A particle in a convex quadrilateral

The vertices are A(1, 0), B(7, 2), C(5, 6) and D(0, 2). Bound the lowest eigenvalue λ of the continuum −∇² with hard walls.

Bounds are rounded outwards (lower ones down, upper ones up), and mean energies are rounded up. Gaps come from the printed bounds.

Each side has a linear function d that vanishes on it, and a point's distance from it is d/|∇d|.

side | function | length | value at (4, 3) | length/distance
AB | d₁ = 3y + 1 − x | 2√10 | 6 | 10/3
BC | d₂ = 16 − 2x − y | 2√5 | 5 | 2
CD | d₃ = 4x + 10 − 5y | √41 | 11 | 41/11
DA | d₄ = 2x + y − 2 | √5 | 9 | 5/9

The area is S = 21, the perimeter P = 19.436, and the last column adds up to Q = 9.6162. As 2d₁ + d₂ + d₃ = 28, the inradius is R ≤ 28/(2√10 + √5 + √41) ≤ 1.872. With j = 2.4048255… the first zero of J₀, the classical inequalities for convex regions give:

name | inequality | bound
Hersch | λ ≥ (π/2R)² | 0.7040
Makai | λ ≥ (πP/4S)² | 0.5283
Faber–Krahn | λ ≥ πj²/S | 0.8651
Pólya–Szegő | λ ≤ j²Q/2S | 1.325
Pólya | λ ≤ (πP/2S)² | 2.114

Next, |∇ψ|² = (1/2)(∂yψ)² + (1/3)(∂xψ − ∂yψ)² + (1/6)(2∂xψ + ∂yψ)². The longest chords in these directions are (14/3)×(0, 1) (between C and (5, 4/3)), (28/9)×(1, −1) (between B and (35/9, 46/9)) and (14/5)×(2, 1) (between D and (28/5, 24/5)). On a chord t×v, the squared derivative along v costs at least π²/t², so λ ≥ π²(9/392 + 27/784 + 25/1176) ≥ 0.7763.

Barta's bound is the infimum of −∇²φ/φ for a positive φ. With φ = d₁^0.9 d₂ d₃^0.9 d₄^0.7 that ratio is

0.9/d₁² + 3.69/d₃² + 1.05/d₄² + 1.8/(d₁d₂) + 30.78/(d₁d₃) − 1.26/(d₁d₄) + 5.4/(d₂d₃) + 7/(d₂d₄) − 3.78/(d₃d₄).

Exact Bernstein coefficients on 15 triangles show it to be at least 0.783. At (4.1, 2.9), where d = (5.6, 4.9, 11.9, 9.1), it is 0.7849. This bound is below Faber–Krahn's.

Crouzeix–Raviart elements prove λ₂ ≥ 1.97, so Temple's bound is mean − variance/(1.97 − mean). The trial states are d₁d₂d₃d₄ times a polynomial. The mean energy and variance below belong to the polynomial that is best for Temple, and Rayleigh's upper bound has its own.

degree | terms | mean | variance | Temple | Rayleigh | gap/Rayleigh | time
0 | 1 | 1.149 | 0.242 | 0.854 | 1.149 | 26% | 6 ms
1 | 3 | 1.147 | 0.1995 | 0.904 | 1.143 | 21% | 7 ms
2 | 6 | 1.1223 | 0.0058 | 1.1154 | 1.1222 | 0.61% | 9 ms
4 | 15 | 1.12528 | 0.003735 | 1.12085 | 1.12154 | 0.062% | 10 ms
6 | 28 | 1.123242 | 0.00182 | 1.12109 | 1.12153 | 0.039% | 20 ms
8 | 45 | 1.12225 | 0.00081 | 1.12129 | 1.12153 | 0.021% | 40 ms

Lehmann–Goerisch with 441 quintic finite-element functions gives 1.121522 ≤ λ ≤ 1.121523. At D, with 102.1°, ψ grows as r^1.76, but these polynomials as r².